Building Bazley's bound for ¹A₁, ³B₂ and ¹B₂ in Li₂⁴⁺ beside a charge −1/2 (isosceles triangle with apex angle 120°, R = 1.25 bohr)

Two electrons move in the continuum around fixed point charges: Li(1) and Li(2) are each a distance R from X, at an angle of 120°, where R = 1.25. In atomic units Ĥ = h₁ + h₂ + 1/r₁₂, with h = −∇²/2 − 3/r_Li(1) + (1/2)/r_X − 3/r_Li(2). Energies omit the Coulomb energy among the centres, −2·(3/2)/1.25 + 9/2.165 ≈ 1.757. The point group is C2v, with Li(1) at (0, 1.08, −0.05), X at (0, 0, 0.58) and Li(2) at (0, −1.08, −0.05). In each of the sectors ¹A₁ (totally symmetric), ³B₂ (transforming like y) and ¹B₂, the levels are E₀ ≤ E₁ ≤ …, with each multiplet counted once. Which configurations carry the lower bound on E₀?

Bounds are rounded outwards (lower ones down, upper ones up), and M's diagonal is rounded up with a margin. Gaps and percentages come from the printed numbers.

The states of h below −1.09 are counted by the eigenvalues above 1 of its Birman–Schwinger kernel. Expanding that in 1518 Sturmians, with a bound on the rest, shows that eigenvalue number 16 is at most 0.975, so there are only 15: 7×a₁ + 4×b₂ + 3×b₁ + a₂. Gaussian orbitals |i⟩ approximate those, and 3×a₁ + a₂ + 3×b₂ + b₁ more, marked °, allow for correlation. Bounds on their residuals prove h ≥ Σ eᵢ|i⟩⟨i| − 1.09(1 − P), where P projects on all 23. These are the main ones used below, with their radius about the centre of |charge|, their mean inverse distance from each kind of centre (which shows where they sit) and their e:

orbital | √⟨r²⟩ | ⟨1/r_Li(1)⟩ | ⟨1/r_X⟩ | e
1a₁ | 1.20 | 1.70 | 0.82 | −5.546
1b₂ | 1.23 | 1.76 | 0.79 | −5.437
2a₁ | 1.47 | 0.80 | 0.71 | −2.381
3a₁ | 1.7 | 0.67 | 0.89 | −2.147
4a₁ | 2.4 | 0.57 | 0.50 | −1.908
2b₂ | 2.5 | 0.58 | 0.43 | −1.793
8a₁° | 2.2 | 0.95 | 0.64 | −0.901
6b₂° | 2.2 | 1.19 | 0.59 | −0.692
7b₂° | 1.8 | 1.38 | 0.80 | −0.136
10a₁° | 2.2 | 1.52 | 0.68 | −0.103

Without repulsion a configuration has its bare energy, the sum of its e. A state with an electron outside P is only known to lie above −5.546 − 1.09 = −6.636, a ceiling on every bound from these orbitals. Bazley's projection restores part of the repulsion: by Cauchy–Schwarz, 1/r₁₂ is at least the operator that is (Q r₁₂ Q)⁻¹ on a set Q of configurations and 0 elsewhere, so that replacement lowers every level. A bound is set either by an eigenvalue of the matrix inside Q or by something left outside. Q starts from the lowest configuration. Each later step adds the lowest one outside if that holds the bound down, and otherwise the one that gains most at that step. The first few give a certificate: with their bare energies D on a diagonal and a rounded matrix M ≥ Q r₁₂ Q, completing squares in D + M⁻¹ − x leaves as many negative ones as there are eigenvalues below x. That is done with the exact M⁻¹ and shown rounded, without terms under 0.0005, and rounding M and x can leave it a little below the table's row for the same configurations. The conclusions use each table's last row, and not these short certificates.

¹A₁ has 10·11/2 (a₁⊗a₁) + 7·8/2 (b₂⊗b₂) + 4·5/2 (b₁⊗b₁) + 2·3/2 (a₂⊗a₂) = 96 configurations. From above, 128 correlated Gaussians give −10.5230, which leaves 0.5690 to recover from bare (1a₁)².

added to Q | its bare energy | bound set by | E₀ ≥ | recovered
(1a₁)² | −5.546 − 5.546 = −11.092 | (1b₂)² | −10.874 | 38.3%
(1b₂)² | −5.437 − 5.437 = −10.874 | Q's matrix | −10.546 | 96.0%
1a₁ 4a₁ | −5.546 − 1.908 = −7.454 | Q's matrix | −10.542 | 96.7%
1a₁ 8a₁° | −5.546 − 0.901 = −6.447 | Q's matrix | −10.536 | 97.7%
1a₁ 2a₁ | −5.546 − 2.381 = −7.927 | Q's matrix | −10.533 | 98.2%
1b₂ 7b₂° | −5.437 − 0.136 = −5.573 | Q's matrix | −10.532 | 98.4%
1a₁ 3a₁ | −5.546 − 2.147 = −7.693 | Q's matrix | −10.531 | 98.6%
all 96 |  | Q's matrix | −10.528 | 99.1%

For the first three, with x = −10.542:

rows of M | rows of M⁻¹, to four decimals | diagonal of D + M⁻¹ − x
1.469  −0.749  −0.219 | 0.9268  0.4622  0.0699 | 0.3768
−0.749  1.492  0.066 | 0.4622  0.9015  0.0169 | 0.5695
−0.219  0.066  2.466 | 0.0699  0.0169  0.4113 | 3.4993

The quadratic form is about 3.499(v₃ + 0.020v₁ + 0.005v₂)² + 0.569(v₂ + 0.811v₁)² + 0.0008v₁². Outside Q nothing is below 1a₁ 2a₁ at −7.927, so E₀ ≥ −10.542. Ignoring everything outside Q, (1a₁)² alone, with its own ⟨r₁₂⟩, would give the false −11.092 + 1/1.468 ≈ −10.411. Using only M's diagonal would give −10.411, which is 0.1120 above the upper bound.

³B₂ has 10·7 (a₁⊗b₂) + 4·2 (b₁⊗a₂) = 78 configurations. From above, 128 correlated Gaussians give −10.5127, which leaves 0.4703 to recover from bare 1a₁ 1b₂.

added to Q | its bare energy | bound set by | E₀ ≥ | recovered
1a₁ 1b₂ | −5.546 − 5.437 = −10.983 | Q's matrix | −10.535 | 95.3%
1b₂ 2a₁ | −5.437 − 2.381 = −7.818 | Q's matrix | −10.531 | 96.1%
1b₂ 4a₁ | −5.437 − 1.908 = −7.345 | Q's matrix | −10.528 | 96.7%
1b₂ 8a₁° | −5.437 − 0.901 = −6.338 | Q's matrix | −10.524 | 97.6%
1b₂ 3a₁ | −5.437 − 2.147 = −7.584 | Q's matrix | −10.522 | 98.0%
1a₁ 6b₂° | −5.546 − 0.692 = −6.238 | Q's matrix | −10.522 | 98.0%
1a₁ 2b₂ | −5.546 − 1.793 = −7.339 | Q's matrix | −10.520 | 98.4%
all 78 |  | Q's matrix | −10.517 | 99.1%

For the first three, with x = −10.528:

rows of M | rows of M⁻¹, to four decimals | diagonal of D + M⁻¹ − x
2.230  −0.207  −0.199 | 0.4569  0.0543  0.0381 | 0.0019
−0.207  1.800  −0.082 | 0.0543  0.5628  0.0227 | 3.2728
−0.199  −0.082  2.505 | 0.0381  0.0227  0.4030 | 3.5860

The quadratic form is about 3.586(v₃ + 0.011v₁ + 0.006v₂)² + 3.273(v₂ + 0.017v₁)² + 0.0006v₁². Outside Q nothing is below 1b₂ 3a₁ at −7.584, so E₀ ≥ −10.528.

¹B₂ has 10·7 (a₁⊗b₂) + 4·2 (b₁⊗a₂) = 78 configurations. From above, 256 correlated Gaussians give −9.2666, which leaves 1.7164 to recover from bare 1a₁ 1b₂.

added to Q | its bare energy | bound set by | E₀ ≥ | recovered
1a₁ 1b₂ | −5.546 − 5.437 = −10.983 | Q's matrix | −9.616 | 79.6%
1b₂ 2a₁ | −5.437 − 2.381 = −7.818 | Q's matrix | −9.598 | 80.7%
1b₂ 10a₁° | −5.437 − 0.103 = −5.540 | Q's matrix | −9.587 | 81.3%
1a₁ 7b₂° | −5.546 − 0.136 = −5.682 | Q's matrix | −9.574 | 82.1%
1a₁ 2b₂ | −5.546 − 1.793 = −7.339 | Q's matrix | −9.562 | 82.8%
1a₁ 6b₂° | −5.546 − 0.692 = −6.238 | Q's matrix | −9.545 | 83.8%
1b₂ 4a₁ | −5.437 − 1.908 = −7.345 | Q's matrix | −9.529 | 84.7%
all 78 |  | Q's matrix | −9.420 | 91.1%

For the first three, with x = −9.588:

rows of M | rows of M⁻¹, to four decimals | diagonal of D + M⁻¹ − x
0.732  −0.149  −0.104 | 1.4041  0.1307  0.0800 | 0.0091
−0.149  1.701  −0.165 | 0.1307  0.6046  0.0541 | 2.3746
−0.104  −0.165  2.096 | 0.0800  0.0541  0.4853 | 4.5333

The quadratic form is about 4.533(v₃ + 0.018v₁ + 0.012v₂)² + 2.374(v₂ + 0.055v₁)² + 0.0006v₁². Outside Q nothing is below 1b₂ 3a₁ at −7.584, so E₀ ≥ −9.588, against the table's −9.587.

Taking out of the full Q every configuration with an orbital of one symmetry lowers the bounds by:

orbitals | ¹A₁ | ³B₂ | ¹B₂
a₁ | 0.564 (to bare (1a₁)²) | 0.466 (to bare 1a₁ 1b₂) | 1.563 (to bare 1a₁ 1b₂)
b₂ | 0.346 (to bare (1b₂)²) | 0.466 (to bare 1a₁ 1b₂) | 1.563 (to bare 1a₁ 1b₂)
b₁ | 0.001 | under 0.001 | 0.016
a₂ | under 0.001 | under 0.001 | 0.016

The full bounds took 11 s. In the vector that attains each (uncertified), the slack comes from the projected repulsion and from replacing h by e. Those two parts reach from the unrounded bound up to that vector's own true energy, and so need not add up to the gap to the Gaussians' upper bound. That gap is also given relative to the ionization energy (the ion's ground energy, from a separate trial function, less this level's upper bound: −5.545 + 10.523 = 4.978 for ¹A₁, −5.545 + 10.512 = 4.967 for ³B₂, −5.545 + 9.266 = 3.721 for ¹B₂).

sector | leading weights | true − projected repulsion | ⟨h₁ + h₂⟩ − bare | gap
¹A₁ | (1a₁)² 0.601, (1b₂)² 0.397, 1a₁ 4a₁ 0.00023 | 0.4774 − 0.4749 = 0.0025 | 0.0027 | 0.0050 (0.10%)
³B₂ | 1a₁ 1b₂ 0.999, 1b₂ 2a₁ 0.00029, 1b₂ 4a₁ 0.00012 | 0.4651 − 0.4638 = 0.0013 | 0.0027 | 0.0043 (0.087%)
¹B₂ | 1a₁ 1b₂ 0.980, 1b₂ 2a₁ 0.0061, 1a₁ 2b₂ 0.0032 | 1.6398 − 1.4807 = 0.1591 | 0.0161 | 0.1534 (4.1%)